Covering a molecule with small reduced density matrices: 6 electrons in 6 orbitals of isopropylamine with its C2–H8 bond stretched to 1.55 Å

Isopropylamine (C₃H₉N, SMILES CC(C)N, with its heavy atoms numbered from the left), with its C2–H8 bond stretched from 1.10 to 1.55 Å. Bond lengths in Å: C1–C2 1.53; C2–N 1.46. We keep 6 electrons in 6 localized RHF/6-31G* orbitals, and freeze the other 28. Filled in the mean field: 1 = σ(C2–N), 2 = σ(C1–C2), 3 = σ(C2–H8). Empty: 4 = σ*(C1–C2), 5 = σ*(C2–N), 6 = σ*(C2–H8).

H = Σ h_pq E_pq + ½ Σ (pq|rs)(E_pq E_rs − δ_qr E_ps), where E_pq = a_p†a_q + b_p†b_q, and a and b annihilate up and down electrons. Our bounds are for this finite model, defined by these rounded integrals, with h_pq = h_qp, (pq|rs) = (qp|rs) = (rs|pq) and all others zero. Repulsion integrals under 15 were replaced by their mean field. All energies are in millihartree.
h11 = −3069, h22 = −2936, h33 = −2433, h44 = −1998, h55 = −2107, h66 = −2132, h12 = −132, h13 = −90, h14 = 53, h15 = −263, h16 = −50, h23 = −94, h24 = 325, h25 = −66, h26 = −51, h34 = 53, h35 = −56, h36 = −415, h45 = −8, h46 = −24, h56 = 10
(11|11) = 760, (11|22) = 396, (11|33) = 349, (11|44) = 402, (11|55) = 675, (11|66) = 397, (22|22) = 712, (22|33) = 355, (22|44) = 635, (22|55) = 430, (22|66) = 401, (33|33) = 550, (33|44) = 354, (33|55) = 369, (33|66) = 533, (44|44) = 621, (44|55) = 437, (44|66) = 405, (55|55) = 663, (55|66) = 425, (66|66) = 564
(15|15) = 167, (16|16) = 16, (24|24) = 152, (25|25) = 20, (26|26) = 20, (35|35) = 15, (36|36) = 159, (45|45) = 25, (46|46) = 22, (56|56) = 25
(11|12) = 18, (11|15) = −42, (11|24) = −90, (11|25) = 33, (11|35) = 28, (11|36) = 106, (11|45) = −17, (11|46) = 23, (11|56) = 16, (22|14) = −26, (22|15) = 87, (22|34) = −26, (22|36) = 109, (22|56) = −25, (33|13) = 17, (33|15) = 66, (33|16) = 25, (33|23) = 23, (33|24) = −72, (33|26) = 26, (33|45) = 17, (44|14) = −19, (44|15) = 92, (44|34) = −20, (44|36) = 113, (44|56) = −19, (55|24) = −107, (55|25) = 23, (55|35) = 19, (55|36) = 121, (55|46) = 19, (66|13) = 15, (66|15) = 86, (66|16) = 20, (66|23) = 18, (66|24) = −96, (66|26) = 19, (66|36) = 23
(14|45) = 16, (15|24) = −40, (15|36) = 42, (16|56) = 17, (23|26) = 15, (24|36) = −45, (25|45) = −20, (26|46) = −19, (34|46) = 16, (35|56) = 18

We want to raise a lower bound on the energy E of the lowest singlet by treating small clusters of orbitals exactly. Which clusters should they be, and how much does it matter that they agree where they overlap? The variational 2-RDM (two-electron reduced density matrix) lower bound, or bootstrap, is a semidefinite program. Its unknowns are the one- and two-body moments (expectation values), and it minimizes ⟨H⟩ under conditions that the true state meets. The moments that it finds, the minimizer, need not be those of any state. They can be taken real, and averaged over spin rotations. We start with the sum rules ⟨N⟩ = 6, ⟨E_pq N⟩ = 6⟨E_pq⟩ and ⟨S²⟩ = 0, and with ⟨O†O⟩ ≥ 0 for every O that removes two electrons (the P condition), adds two (Q) or moves one (G). At each step we try several further conditions, and keep the cheapest that gains at least two thirds as much as the best.

For orbital 1, say, α1 = a1†a1, β1 = b1†b1, α1′ = 1 − α1, n1 = E11, m1 = 2 − n1, S1 is its spin, and z1, s1 and d1 project on zero, single and double occupation. A configuration lists the number of electrons in each orbital. The upper bound comes from a trial state, here the lowest singlet eigenvector, at −10515.275. Its main configurations, with their weights rounded down, are 222000 95.7%, 220002 2.5%, 022020 0.65%, 202200 0.62%, 211101 0.14%, 121011 0.11%. Numbers are computed in floating point unless they are called proved. Proved bounds are rounded outwards. Unproved energies and gains can be off by 1 in their last digit, as we round them so that they add up. Working uses the printed numbers, an expectation value given without working uses the unrounded moments, and a 0 may be a small number rounded.

Step 1. P, Q and G give −10517.363, which leaves a gap of 2.088. We show a few of the moments, rounded, in units of 10⁻⁵. We mostly pick ones that differ a lot from the trial state's, or that a test below depends on.
moment | meaning | trial state | minimizer
z2 | σ(C1–C2) empty | 671 | 785
m1n5 | holes in σ(C2–N) times electrons in σ*(C2–N) | 2933 | 3254
m2m3 | holes in σ(C1–C2) times holes in σ(C2–H8) | 262 | 1653
m3n4 | holes in σ(C2–H8) times electrons in σ*(C1–C2) | 256 | 1658
S2·S4 | spin correlation of σ(C1–C2) and σ*(C1–C2) | −176 | −156
E31² | a pair from σ(C2–N) to σ(C2–H8) | 319 | 1112
E62E43 | electrons from σ(C1–C2) to σ*(C2–H8) and from σ(C2–H8) to σ*(C1–C2) | −4003 | −6122
Against the trial state, the minimizer changes the terms of H that move no electrons by +3.53. Among the others, it saves most on moving two electrons from σ(C1–C2) and σ(C2–H8) to σ*(C1–C2) and σ*(C2–H8) (−0.63), then a pair from σ(C1–C2) to σ*(C2–H8) (−0.60), then a pair from σ(C2–N) to σ*(C2–N) (−0.55).
With K = n4 + n5 + n6 electrons excited, ⟨K(K − 1)⟩/⟨K⟩ would be 1 for double excitations alone. It is 1.05 in the trial state and 1.72 in the minimizer, whose excitations come in larger bunches.

Erdahl's T1 condition is ⟨O†O + OO†⟩ ≥ 0 for any sum O of products of three annihilators. The three-body terms cancel. T2 is like T1, but for products of a creator followed by two annihilators. The negative eigenvalues of the whole T1 matrix, over spin orbitals, add up to −10644 in those units, with most weight on products of the orbitals 156 (8%), 246 (8%), 234 (7%) and 135 (7%). Those of T2 add up to −49758, led by 6†34 (4%), 3†15 (3%), 6†36 (3%) and 3†24 (3%).

To find the numbered tests, we scan thousands of simple inequalities at the minimizer, and pick a few that it breaks, favouring short ones with a large estimated gain.

(1) This tests the amplitude for moving a pair from σ(C2–N) to σ(C2–H8) with the T1 operators u = a1b1a5 and v = a3b3a5, writing (u,v) for ⟨u†v + vu†⟩.
(u,u) = ⟨α1β1α5 + α1′β1′α5′⟩ = ⟨½ n5 + z1 − ½ m1n5⟩ = ½(1742) + 768 − ½(3254) = 12
(v,v) = ⟨α3β3α5 + α3′β3′α5′⟩ = ⟨½ n5 + z3 − ½ m3n5⟩ = ½(1742) + 2691 − ½(1118) = 3003
(u,v) = ⟨a3†b3†b1a1⟩ = ⟨½ E31²⟩ = ½(1112) = 556
For O = 7u − v, (O,O) = 49(12) + 3003 − 14(556) = −4193, which is impossible. The trial state gives 1794.

(2) The spin of σ*(C1–C2) can couple to σ(C1–C2) only while that holds one electron, and S2·S4 is −¾ in a singlet and ¼ in a triplet. So S2·S4 ≥ −¾ s2.
⟨¾ s2 + S2·S4⟩ = ¾(185) + (−156) = −17.25, which is impossible. The trial state gives 18.5.

We can ask that a few orbitals have a positive reduced density matrix, with only the electron numbers and spins that the other orbitals can complete. Its higher moments are new unknowns, shared with any other condition on those orbitals.
A condition's cost is its number of Lagrange multipliers: one for an equation or inequality, and r(r + 1)/2 for each spin block with r rows, which makes 2034 for P, Q and G. Its least eigenvalue is that of its matrix at the current minimizer, in the moments' units, with a row for each distinct product of operators. Its gain is the rise in the bound when we add it and solve again. A density matrix has a row for each allowed state. Higher moments are chosen to make the least eigenvalue as large as possible, even where kept conditions share them.
We rank the small sets of orbitals by an estimate of their gain, and try the leading ones and a few others. Once we have kept two sets of four orbitals, we rank only sets of three, and try a set of four only if a test points to it or it was a runner-up in the last step.
condition | cost | least eigenvalue | gain
density matrix of {2,4} | 15 | −3.0 | 0.014
density matrix of {1,3,5} | 105 | −12 | 0.354
density matrix of {1,3,6} | 105 | −15 | 0.344
density matrix of {1,5,6} | 105 | −9.6 | 0.344
density matrix of {2,3,4} | 105 | −19 | 0.369
density matrix of {3,5,6} | 105 | −15 | 0.362
density matrix of {2,3,4,6} | 860 | −15 | 0.733
density matrix of {2,3,5,6} | 860 | −12 | 0.818
We keep the density matrix of {2,3,5,6}, and the gap falls to 1.270.

T2′ extends T2 by letting each of its two squares add its own single annihilators, on any of the same orbitals, to O. Braces limit O to some orbitals. Doublet or quartet limits O to that spin. An independent density matrix keeps its higher moments to itself, which matters only if it has two or more orbitals in common with another. Three-positivity is ⟨O†O⟩ ≥ 0 for every O with terms of degree one and three, with the three-body moments as new unknowns.
How much of that density matrix was needed? Each of these follows from it, and is tried in its place.
condition | cost | least eigenvalue | gain | part of its gain
T1 on {2,3,5,6} | 220 | −145 | 0.343 | 42%
quartet T2 on {2,3,5,6} | 300 | −144 | 0.261 | 32%
density matrices of {2,3,5}, {2,3,6}, {2,5,6} and {3,5,6} | 420 | −18 | 0.587 | 72%
independent density matrices of {2,3,5}, {2,3,6}, {2,5,6} and {3,5,6} | 420 | – | 0.550 | 67%
T2′ on {2,3,5,6} | 2928 | −398 | 0.615 | 75%
T1 on {2,3,5,6} plus T2′ on {2,3,5,6} | 3148 | – | 0.637 | 78%
three-positivity on {2,3,5,6} | 5732 | −317 | 0.748 | 91%

Step 2. The unit is now 10⁻⁴.
moment | meaning | trial state | minimizer
d5 | σ*(C2–N) doubly occupied | 70 | 76
m1n6 | holes in σ(C2–N) times electrons in σ*(C2–H8) | 25 | 90
m2n5 | holes in σ(C1–C2) times electrons in σ*(C2–N) | 15 | 94
n4n5 | electrons in σ*(C1–C2) times electrons in σ*(C2–N) | 11 | 90
E42E63 | electrons from σ(C1–C2) to σ*(C1–C2) and from σ(C2–H8) to σ*(C2–H8) | 778 | 843
⟨K(K − 1)⟩/⟨K⟩ is 1.45, against 1.05 in the trial state.

(3) W = 3 S1·S5 − S4·S5 vanishes unless σ*(C2–N) has an unpaired electron. If only orbital 1 has one too, W ≥ −9/4, and if only 4 has, W ≥ −¼. If both have, W is ½ in the quartet and −½ ± ½√13 in the doublets. So, rounding down, W ≥ −(19/8) s5.
⟨(19/8) s5 + 3 S1·S5 − S4·S5⟩ = (19/8)(17) + 3(−14) − 5 ≈ −6.6, which is impossible. The trial state gives 2.9.

(4) An odd number of electrons in σ(C2–N), σ*(C2–N) and σ*(C2–H8) leaves a net spin. With Y = m1 − n5 − n6 + 1 and T = S1 + S5 − S6, Y + 2Tz is odd, so its square is at least 1, and averaging over rotations gives 3Y² + 4T² ≥ 3.
⟨Y²⟩ = ⟨1 + 3 m1 − n5 − n6 + 2 z1 + 2 d5 + 2 d6 − 2 m1n5 − 2 m1n6 + 2 n5n6⟩ = 10000 + 3(169) − 170 − 567 + 2(72) + 2(76) + 2(270) − 2(312) − 2(90) + 2(59) = 9920
⟨T²⟩ = ⟨¾ s1 + ¾ s5 + ¾ s6 + 2 S1·S5 − 2 S1·S6 − 2 S5·S6⟩ = ¾(25) + ¾(17) + ¾(28) + 2(−14) − 2(−1) − 2(1) = 24.5
⟨3Y² + 4T² − 3⟩ = 3(9920) + 4(24.5) − 30000 = −142, which is impossible. The trial state gives 8.5.

condition | cost | least eigenvalue | gain if independent | gain
density matrix of {1,2,4} | 105 | −1.2 | – | 0.174
density matrix of {1,3,5} | 105 | −0.58 | 0.117 | 0.140
density matrix of {1,4,5} | 105 | −1.2 | – | 0.149
density matrix of {1,5,6} | 105 | −0.53 | 0.116 | 0.150
density matrix of {1,2,4,5} | 860 | −1.0 | 0.456 | 0.459
density matrix of {1,3,4,5} | 860 | −0.66 | 0.387 | 0.396
We keep the density matrix of {1,2,4,5}, and the gap falls to 0.811.

Step 3.
moment | meaning | trial state | minimizer
m1m3 | holes in σ(C2–N) times holes in σ(C2–H8) | 22 | 95
m1n5 | holes in σ(C2–N) times electrons in σ*(C2–N) | 293 | 303
m1n6 | holes in σ(C2–N) times electrons in σ*(C2–H8) | 25 | 98
E63² | a pair from σ(C2–H8) to σ*(C2–H8) | −3170 | −3200
E42E63 | electrons from σ(C1–C2) to σ*(C1–C2) and from σ(C2–H8) to σ*(C2–H8) | 778 | 829
⟨K(K − 1)⟩/⟨K⟩ is 1.25, against 1.05 in the trial state.

The negative eigenvalues of T1 add up to −355, led by 156 (27%), 234 (27%), 236 (6%) and 356 (5%). Those of T2 add up to −1136, led by 6†24 (9%), 3†15 (9%), 6†36 (5%) and 3†36 (4%).

(5) An odd number of electrons in σ(C2–N), σ*(C2–N) and σ*(C2–H8) leaves a net spin. With Y = m1 − n5 − n6 + 1 and T = S1 + S5 + S6, Y + 2Tz is odd, so 3Y² + 4T² ≥ 3.
⟨Y²⟩ = ⟨1 + 3 m1 − n5 − n6 + 2 z1 + 2 d5 + 2 d6 − 2 m1n5 − 2 m1n6 + 2 n5n6⟩ = 10000 + 3(165) − 167 − 567 + 2(71) + 2(72) + 2(270) − 2(303) − 2(98) + 2(50) = 9885
⟨T²⟩ = ⟨¾ s1 + ¾ s5 + ¾ s6 + 2 S1·S5 + 2 S1·S6 + 2 S5·S6⟩ = ¾(24) + ¾(22) + ¾(27) + 2(−15) + 2(−1) + 2(−1) = 20.75
⟨3Y² + 4T² − 3⟩ = 3(9885) + 4(20.75) − 30000 = −262, which is impossible. The trial state gives 7.3.

condition | cost | least eigenvalue | gain if independent | gain
density matrix of {1,2,6} | 105 | 0.17 | 0.000 | 0.000
density matrix of {1,3,5} | 105 | −0.80 | 0.092 | 0.106
density matrix of {1,3,6} | 105 | −0.78 | 0.078 | 0.086
density matrix of {1,5,6} | 105 | −0.70 | 0.092 | 0.113
density matrix of {2,4,6} | 105 | −0.76 | 0.074 | 0.103
density matrix of {1,3,4,5} | 860 | −0.55 | 0.142 | 0.168
We keep the density matrix of {1,5,6}, and the gap falls to 0.698.

Step 4.
moment | meaning | trial state | minimizer
m2n4 | holes in σ(C1–C2) times electrons in σ*(C1–C2) | 287 | 296
m3n4 | holes in σ(C2–H8) times electrons in σ*(C1–C2) | 26 | 57
n4n6 | electrons in σ*(C1–C2) times electrons in σ*(C2–H8) | 25 | 56
E63² | a pair from σ(C2–H8) to σ*(C2–H8) | −3170 | −3197
E42E63 | electrons from σ(C1–C2) to σ*(C1–C2) and from σ(C2–H8) to σ*(C2–H8) | 778 | 833
Against the trial state, the minimizer changes the terms of H that move no electrons by +1.78. Among the others, it saves most on moving two electrons from σ(C1–C2) and σ(C2–H8) to σ*(C1–C2) and σ*(C2–H8) (−0.49), then a pair from σ(C2–H8) to σ*(C2–H8) (−0.44), then two electrons from σ(C2–N) and σ(C2–H8) to σ*(C2–N) and σ*(C2–H8) (−0.32).

(6) This tests the amplitude for moving an electron from σ(C2–N) to σ(C2–H8) with the T1 operators u = a1a2a4 and v = a2a3a4.
(u,u) = ⟨α1α2α4 + α1′α2′α4′⟩ = ⟨½ n4 + ¼ m1m2 − ¼ m1n4 − ¼ m2n4 + ⅓ S1·S2 + ⅓ S1·S4 + ⅓ S2·S4⟩ = 0
(v,v) = ⟨α2α3α4 + α2′α3′α4′⟩ = ⟨½ n4 + ¼ m2m3 − ¼ m2n4 − ¼ m3n4 + ⅓ S2·S3 + ⅓ S2·S4 + ⅓ S3·S4⟩ = 0
(u,v) = ⟨a3†a1α2′ − a3†a1α4⟩ = ⟨⅙ E31m2 − ⅙ E31n4 + ⅙ E32E21 + ⅙ E41E34⟩ = −3
For O = u + v, (O,O) = 0 + 0 + 2(−3) = −6, which is impossible. The trial state gives 0.8.

condition | cost | least eigenvalue | gain if independent | gain
density matrix of {1,2,3} | 105 | 0.12 | 0.000 | 0.001
density matrix of {1,3,5} | 105 | −0.15 | 0.015 | 0.018
density matrix of {1,3,6} | 105 | −0.31 | 0.028 | 0.039
density matrix of {2,3,4} | 105 | −0.23 | 0.025 | 0.056
density matrix of {2,4,6} | 105 | −0.22 | 0.021 | 0.052
density matrix of {1,2,3,4} | 860 | −0.14 | 0.114 | 0.150
The last addition has cut the gain of the density matrix of {1,3,5} from 0.106 to 0.018. We keep the density matrix of {1,2,3,4}, and the gap falls to 0.548.

Step 5. The unit is now 10⁻⁵.
moment | meaning | trial state | minimizer
d6 | σ*(C2–H8) doubly occupied | 2625 | 2679
m3n5 | holes in σ(C2–H8) times electrons in σ*(C2–N) | 226 | 349
m3n6 | holes in σ(C2–H8) times electrons in σ*(C2–H8) | 10673 | 10880
n5n6 | electrons in σ*(C2–N) times electrons in σ*(C2–H8) | 210 | 330
E63² | a pair from σ(C2–H8) to σ*(C2–H8) | −31698 | −31947

The negative eigenvalues of T1 add up to −916, led by 234 (13%), 156 (11%), 236 (11%) and 246 (8%). Those of T2 add up to −3243, led by 6†36 (6%), 3†36 (6%), 6†24 (5%) and 3†15 (5%).

(7) This tests the amplitude for moving an electron from σ(C2–N) to σ*(C2–H8) with the T2 operators u = b1†a3a6, v = b6†a3a6 and w = b3†a1a6.
(u,u) = ⟨β1′α3α6 + β1α3′α6′⟩ = ⟨½ m3 − ¼ m1m3 + ¼ m1n6 − ¼ m3n6 + ⅓ S1·S3 + ⅓ S1·S6 + ⅓ S3·S6⟩ = 13
(v,v) = ⟨α3α6β6′ + α3′α6′β6⟩ = ⟨½ n6 − d6 + ⅔ S3·S6⟩ = 6
(w,w) = ⟨α1β3′α6 + α1′β3α6′⟩ = ⟨½ m1 − ¼ m1m3 − ¼ m1n6 + ¼ m3n6 + ⅓ S1·S3 + ⅓ S1·S6 + ⅓ S3·S6⟩ = 3293
(u,v) = ⟨b6†b1α3′ − b6†b1α6⟩ = ⟨−½ E61n6 + ⅓ E61m3 − ⅙ E63E31⟩ = 18
(u,w) = ⟨−a3†b3†b1a1⟩ = ⟨−½ E31²⟩ = −192
(v,w) = ⟨−a1†b6†b3a3⟩ = ⟨−½ E13E63⟩ = −12
For O = 18u − 18v + w, (O,O) = 324(13) + 324(6) + 3293 − 648(18) + 36(−192) − 36(−12) = −8695, which is impossible. The trial state gives 1605.

condition | cost | least eigenvalue | gain if independent | gain
density matrix of {1,3,5} | 105 | −1.7 | 0.020 | 0.024
density matrix of {1,3,6} | 105 | −1.5 | 0.033 | 0.038
density matrix of {2,4,6} | 105 | −0.81 | 0.004 | 0.008
density matrix of {4,5,6} | 105 | 1.7 | 0.000 | 0.000
We keep the density matrix of {1,3,6}, and the gap falls to 0.510.

These five additions cost 2790. Leaving out each addition in turn would lose 0.174, 0.120, 0.039, 0.149 and 0.038. For comparison, P, Q and G would leave 0.787 with the density matrices of all triples at a cost of 2100, or 0.413 with all of T1 at a cost of 2695, or 0.050 with all of T2′ at a cost of 30201.

For the conditions that we kept, the Lagrange multipliers write H as a constant plus terms with nonnegative expectation values (a sum-of-squares certificate, too long to print). Rounding them and the trial state, checking in exact arithmetic and rounding the result outwards proves −10515.785 ≤ E ≤ −10515.274.
Evaluating the certificate in the trial state shows where the remaining gap is, rounded so as to add up: 0.029 in P, 0.018 in Q, 0.361 in G, 0.026 in the density matrix of {2,3,5,6}, 0.023 in the density matrix of {1,2,4,5}, 0.013 in the density matrix of {1,5,6}, 0.029 in the density matrix of {1,2,3,4} and 0.011 in the density matrix of {1,3,6}.